LiBe⁶⁺ at a bond length of 0.6: bounding the mean of (2z² − x² − y²)/2 from both sides by a moment bootstrap

An electron moves around two fixed nuclei on the z axis: A, of charge 4, at z = −0.3, and B, of charge 3, at z = 0.3. Its distances are a from A and b from B. E is the ground-state energy. In atomic units, without the constant Coulomb energy between A and B,
  H = −∇²/2 + V, with V = −4/a − 3/b.
Take it as known from a trial state that E ≤ −13.56812. The trial state's other means are not bounds, however. The task is to bound the mean of (2z² − x² − y²)/2 in the exact state, without a basis set.

Use the prolate spheroidal coordinates λ = 5(a + b)/3 and μ = 5(a − b)/3, and let p = λ² − μ², so that λ ≥ 1, −1 ≤ μ ≤ 1 and V = 10μ/(3p) − 70λ/(3p). The lowest state is unique and has no nodes, so it is a function of λ and μ. With Δ = ∇²,
  |∇λ|² = 100(λ² − 1)/(9p), |∇μ|² = 100(1 − μ²)/(9p), ∇λ·∇μ = 0, Δλ = 200λ/(9p), Δμ = −200μ/(9p).
The quantity to bound is the mean of O = 9/200 − 9λ²/200 − 9μ²/200 + 27λ²μ²/200. In the trial state, which comes from a large variational calculation, this mean is about 0.0504 (computed).

Let ψ be the lowest state, ⟨X⟩ the mean of X with weight |ψ|², and g = ∇ ln ψ. For any function f, ⟨f(H − E)⟩ = 0, which after integrating by parts reads
  ⟨f|g|²/2 + f(V − E) − Δf/4⟩ = 0.
For any vector field Y, integrating by parts gives
  ⟨Y·g + div Y/2⟩ = 0,
where div(h∇v) = ∇h·∇v + hΔv. Here Y and ∇f must stay bounded near the charges, have no jumps, and grow at most like a power, so that no boundary term is left. The bootstrap keeps a few of these identities, forgets that they come from a wave function, and allows any probability distribution of the configuration and of g that satisfies them. The bound is the most extreme mean of any allowed distribution. An identity that this distribution already satisfies can't improve it alone. One that it violates may not either, if other distributions tie with it. To prove a bound, add the identities with multipliers, so that f and Y become sums. Completing the square in g gives
  ⟨f(V − E) − Δf/4 + div Y/2 − |Y|²/(2f)⟩ ≤ 0, provided that f ≥ 0.
As f ≥ 0, this stays true with E raised to −13.56812. Call the function in these brackets U. Then if O + U ≥ C everywhere, ⟨O⟩ ≥ C, and if O − U ≤ C everywhere, ⟨O⟩ ≤ C. “Proved” means that this was verified rigorously for all configurations by Bernstein subdivision. Proved bounds are rounded outwards. Limits are for ε → 0⁺, and a vanishing probability can still add to a mean that is large there. The distributions are rounded, so they meet even the kept identities only to within about 3% of their terms.

Each round scans a list of 26 simple identities for single additions, taking each f with its matching Y. It also looks for groups, by adding all the identities up to some degree and, if they gain, dropping the least useful in turn. It sets aside additions that gain too little, are numerically doubtful, or would bring more than 6 new identities or 14 in all. Of the rest it keeps the one with the largest estimate of ln(old gap/new gap)/(n + 1), even if another has a better bound. Here n is the number of identities added, and the gap is to the trial state's mean of O. Any other additions shown are picked afterwards, and only if their bounds are worse and don't nearly tie. The tests on the distributions also come afterwards, and play no part in the choice.

First the lower bound. Start with (1) and (2):
  (1) f = 1: ⟨|g|²⟩/2 + 10⟨μ/p⟩/3 − 70⟨λ/p⟩/3 − E = 0.
  (2) Y = ∇λ: ⟨∇λ·g⟩ + 100⟨λ/p⟩/9 = 0.
No bound is found with these alone, so the search first adds (3) and (4):
  (3) f = λ³: ⟨λ³|g|²⟩/2 + 50⟨λ/p⟩/3 − 100⟨λ³/p⟩/3 − 70⟨λ⁴/p⟩/3 + 10⟨λ³μ/p⟩/3 − E⟨λ³⟩ = 0.
  (4) Y = λ³∇λ: ⟨λ³∇λ·g⟩ + 250⟨λ⁴/p⟩/9 − 50⟨λ²/p⟩/3 = 0.
With f = 0.0025λ³ − 0.002 and Y = (0.003 + 0.003λ³)∇λ, ⟨O⟩ ≥ −0.117 is proved.

Round 1. Some of the candidate identities:
  (5) Y = λ∇μ: ⟨λ∇μ·g⟩ − 100⟨λμ/p⟩/9 = 0.
  (6) f = μ: ⟨μ|g|²⟩/2 + 50⟨μ/p⟩/9 − 70⟨λμ/p⟩/3 + 10⟨μ²/p⟩/3 − E⟨μ⟩ = 0.
  (7) Y = μ∇λ: ⟨μ∇λ·g⟩ + 100⟨λμ/p⟩/9 = 0.
  (8) Y = λμ²∇λ: ⟨λμ²∇λ·g⟩ + 50⟨λ²μ²/p⟩/3 − 50⟨μ²/p⟩/9 = 0.
Adding identities to those kept so far would give (computed):
  (5): ⟨O⟩ ≥ −0.108
  (6) and (7): ⟨O⟩ ≥ −0.110
  (8): ⟨O⟩ ≥ −0.048
Keep (8). With f = 0.003 + 0.00257λ³ and Y = (0.0004 + 0.004λ³ + 0.013λμ²)∇λ, ⟨O⟩ ≥ −0.051 is proved.
The allowed distribution with the smallest ⟨O⟩ is about this one (computed), which no wave function has:
  probability 0.44 at λ = 2.24, μ = −0.03 (0.66 from A), with g = −1.42∇λ
  probability 0.35 at λ = 1, μ = −0.1 (between A and B, 0.27 from A), with g = −0.813∇λ
  probability 0.21 at λ = 1.26, μ = −1 (on the axis, 0.078 from A), with g = −3.04∇λ
  probability 0.24ε at λ = 1, μ = ε − 1 (at A), with g = −3.12∇λ

Round 2. Some of the candidate identities, tested on this distribution with E = −13.56812:
  (7) as above.
    Here the left side is 7.26 − 6.80 ≈ 0.46.
  (9) Y = ∇μ: ⟨∇μ·g⟩ − 100⟨μ/p⟩/9 = 0.
    Here the left side is 0 + 5.73 ≈ 5.73.
  (10) Y = μ∇μ: ⟨μ∇μ·g⟩ + 50⟨1/p⟩/9 − 50⟨μ²/p⟩/3 = 0.
    Here the left side is 0 + 5.10 − 8.02 ≈ −2.92.
Adding identities to those kept so far would give (computed):
  (7): no gain (meaning under about 1% of what is left to gain)
  (9) and (10): ⟨O⟩ ≥ −0.004
  (10): ⟨O⟩ ≥ −0.038
  (9): ⟨O⟩ ≥ −0.037
Keep (9) and (10). With f = 0.0723 + 0.00215λ³ and Y = (0.095 + 0.0033λ³ + 0.023λμ²)∇λ + (0.024 − 0.04μ)∇μ, ⟨O⟩ ≥ −0.007 is proved.
The allowed distribution with the smallest ⟨O⟩ is about this one (computed), which no wave function has:
  probability 0.532 at λ = 1.74, μ = −0.16 (0.47 from A), with g = −1.36∇λ − 0.36∇μ
  probability 0.29 at λ = 1.1, μ = −0.61 (0.15 from A), with g = −1.45∇λ − 0.644∇μ
  probability 0.15 at λ = 1.83, μ = −1 (on the axis, 0.25 from A), with g = −1.84∇λ − 0.749∇μ
  probability 0.028 at λ = 3.8, μ = 0 (in the midplane), with g = −1.45∇λ − 0.13∇μ
  probability 0.19ε at λ = 1 + ε, μ = 1 (at B), with g = −1.63∇λ + 0.21∇μ

Round 3. Some of the candidate identities, tested on this distribution with E = −13.56812:
  (11) Y = μ²∇μ: ⟨μ²∇μ·g⟩ + 100⟨μ/p⟩/9 − 200⟨μ³/p⟩/9 = 0.
    Here the left side is −0.60 − 2.31 + 1.07 ≈ −1.84.
  (7) as above.
    Here the left side is 4.65 − 3.37 ≈ 1.28.
  (12) Y = λ∇λ: ⟨λ∇λ·g⟩ + 50⟨λ²/p⟩/3 − 50⟨1/p⟩/9 = 0.
    Here the left side is −17.9 + 21.5 − 3.8 ≈ −0.2.
Adding identities to those kept so far would give (computed):
  (11): ⟨O⟩ ≥ 0.013
  (7): no gain
  (12): no gain
Keep (11). With f = 0.169 + 0.00067λ³ and Y = (0.2246 + 0.0006λ³ + 0.03λμ²)∇λ + (0.069 − 0.105μ − 0.02μ²)∇μ, ⟨O⟩ ≥ 0.012 is proved.
One more round was tried, but did not end in a better proved bound.

Now the upper bound. Start with (1) and (2).
No bound is found with these alone, so the search first adds (3) and (4).
With f = 0.004λ³ − 0.003 and Y = (0.005 + 0.004λ³)∇λ, ⟨O⟩ ≤ 0.49 is proved.

Round 1. Some of the candidate identities:
  (13) Y = λ²∇λ: ⟨λ²∇λ·g⟩ + 200⟨λ³/p⟩/9 − 100⟨λ/p⟩/9 = 0.
  (14) f = λ: ⟨λ|g|²⟩/2 − 50⟨λ/p⟩/9 − 70⟨λ²/p⟩/3 + 10⟨λμ/p⟩/3 − E⟨λ⟩ = 0.
  (15) Y = λμ∇μ: ⟨λμ∇μ·g⟩ + 50⟨λ/p⟩/9 − 50⟨λμ²/p⟩/3 = 0.
Adding identities to those kept so far would give (computed):
  (13): ⟨O⟩ ≤ 0.44
  (12) and (14): ⟨O⟩ ≤ 0.39
  (9): ⟨O⟩ ≤ 0.48
  (15): ⟨O⟩ ≤ 0.25
Keep (15). With f = 0.032 + 0.0037λ³ and Y = (0.05 + 0.004λ³)∇λ − 0.05λμ∇μ, ⟨O⟩ ≤ 0.252 is proved.
The allowed distribution with the largest ⟨O⟩ is about this one (computed), which no wave function has:
  probability 0.63 at λ = 1.22, μ = −0.67 (0.17 from A), with g = −1.48∇λ − 1.06∇μ
  probability 0.37 at λ = 2.54, μ = −1 (on the axis, 0.46 from A), with g = −1.25∇λ − 1.37∇μ

Round 2. Some of the candidate identities, tested on this distribution with E = −13.56812:
  (6) as above.
    Here the left side is −7.0 − 2.6 + 15.6 + 1.1 − 10.7 ≈ −3.6.
  (7) as above.
    Here the left side is 8.40 − 7.42 ≈ 0.98.
  (12) as above.
    Here the left side is −19.0 + 22.3 − 3.7 ≈ −0.4.
  (9) as above.
    Here the left side is −3.93 + 5.27 ≈ 1.34.
  (10) as above.
    Here the left side is 2.64 + 3.74 − 5.67 ≈ 0.71.
  (16) f = λμ²: ⟨λμ²|g|²⟩/2 − 50⟨λ/p⟩/9 + 100⟨λμ²/p⟩/9 − 70⟨λ²μ²/p⟩/3 + 10⟨λμ³/p⟩/3 − E⟨λμ²⟩ = 0.
    Here the left side is 11.3 − 5.1 + 5.6 − 19.7 − 1.3 + 17.4 ≈ 8.2.
  (8) as above.
    Here the left side is −15.7 + 14.0 − 1.9 ≈ −3.6.
Adding identities to those kept so far would give (computed):
  (6) and (7): ⟨O⟩ ≤ 0.209
  (12): ⟨O⟩ ≤ 0.242
  (9): ⟨O⟩ ≤ 0.221
  (10): ⟨O⟩ ≤ 0.211
  (8) and (16): ⟨O⟩ ≤ 0.143
  (8): ⟨O⟩ ≤ 0.205
Keep (8) and (16). With f = 0.005 + 0.00232λ³ + 0.015λμ² and Y = (0.02 + 0.0034λ³ + 0.004λμ²)∇λ − 0.023λμ∇μ, ⟨O⟩ ≤ 0.149 is proved.
The allowed distribution with the largest ⟨O⟩ is about this one (computed), which no wave function has:
  probability 0.762 at λ = 1.32, μ = −0.48 (0.25 from A), with g = −1.95∇λ − 0.978∇μ
  probability 0.1 at λ = 1.21, μ = −1 (on the axis, 0.063 from A), with g = −1.13∇λ − 1.02∇μ
  probability 0.088 at λ = 2.9, μ = −1 (on the axis, 0.57 from A), with g = −1.09∇λ − 0.635∇μ
  probability 0.05 at λ = 3.5, μ = −1 (on the axis, 0.75 from A), with g = −1.15∇λ − 0.513∇μ

Round 3. Some of the candidate identities, tested on this distribution with E = −13.56812:
  (9) as above.
    Here the left side is −4.21 + 5.26 ≈ 1.05.
  (6) as above.
    Here the left side is −6.4 − 2.6 + 14.7 + 1.2 − 8.2 ≈ −1.3.
  (7) as above.
    Here the left side is 6.85 − 7.00 ≈ −0.15.
  (10) as above.
    Here the left side is 2.02 + 4.09 − 5.80 ≈ 0.31.
  (14) as above.
    Here the left side is 17.0 − 5.4 − 31.5 − 2.1 + 21.1 ≈ −0.9.
  (5) as above.
    Here the left side is −5.56 + 7.00 ≈ 1.44.
Adding identities to those kept so far would give (computed):
  (9): ⟨O⟩ ≤ 0.130
  (6), (7), (9), (10) and (14): ⟨O⟩ ≤ 0.084
  (5): ⟨O⟩ ≤ 0.128
  (7): no gain
  (6) and (7): ⟨O⟩ ≤ 0.138
Keep (6), (7), (9), (10) and (14). Leaving one of them out would give, for example (computed):
  (6), (7), (9) and (10) alone: ⟨O⟩ ≤ 0.117
  (6), (7), (9) and (14) alone: ⟨O⟩ ≤ 0.112
With f = 0.1194 − 0.017λ − 0.0227μ + 0.00302λ³ + 0.0216λμ² and Y = (0.153 − 0.03μ + 0.004λ³ + 0.005λμ²)∇λ + (0.043 − 0.1μ + 0.001λμ)∇μ, ⟨O⟩ ≤ 0.086 is proved.
The allowed distribution with the largest ⟨O⟩ is about this one (computed), which no wave function has:
  probability 0.385 at λ = 1.77, μ = 0.1 (0.50 from B), with g = −1.65∇λ − 0.32∇μ
  probability 0.36 at λ = 1.21, μ = −0.63 (0.17 from A), with g = −1.41∇λ − 0.817∇μ
  probability 0.11 at λ = 2.87, μ = −1 (on the axis, 0.56 from A), with g = −1.29∇λ − 0.618∇μ
  probability 0.08 at λ = 1.1, μ = 0.77 (0.099 from B), with g = −1.37∇λ + 0.33∇μ
  probability 0.051 at λ = 1.31, μ = −1 (on the axis, 0.093 from A), with g = −1.28∇λ − 0.915∇μ
  probability 0.014 at λ = 3, μ = 1 (on the axis, 0.60 from B), with g = −1.28∇λ + 0.28∇μ

Round 4. Some of the candidate identities, tested on this distribution with E = −13.56812:
  (17) Y = λ²∇μ: ⟨λ²∇μ·g⟩ − 100⟨λ²μ/p⟩/9 = 0.
    Here the left side is −3.83 + 4.26 ≈ 0.43.
  (18) f = λμ: ⟨λμ|g|²⟩/2 + 10⟨λμ²/p⟩/3 − 70⟨λ²μ/p⟩/3 − E⟨λμ⟩ = 0.
    Here the left side is −4.05 + 1.30 + 8.95 − 6.50 ≈ −0.30.
  (19) Y = λμ∇λ: ⟨λμ∇λ·g⟩ + 50⟨λ²μ/p⟩/3 − 50⟨μ/p⟩/9 = 0.
    Here the left side is 5.54 − 6.39 + 1.03 ≈ 0.18.
  (5) as above.
    Here the left side is −2.79 + 2.86 ≈ 0.07.
  (20) Y = μ²∇λ: ⟨μ²∇λ·g⟩ + 100⟨λμ²/p⟩/9 = 0.
    Here the left side is −3.77 + 4.34 ≈ 0.57.
Adding identities to those kept so far would give (computed):
  (17): ⟨O⟩ ≤ 0.083
  (18) and (19): no gain
  (5): no gain
  (19): no gain
  (20): ⟨O⟩ ≤ 0.068
Keep (20). With f = 0.14185 − 0.025λ − 0.0206μ + 0.003263λ³ + 0.027λμ² and Y = (0.156 − 0.027μ + 0.05μ² + 0.0047λ³ − 0.005λμ²)∇λ + (0.05 − 0.05μ − 0.0392λμ)∇μ, ⟨O⟩ ≤ 0.069 is proved.

Together, 0.012 ≤ ⟨O⟩ ≤ 0.069.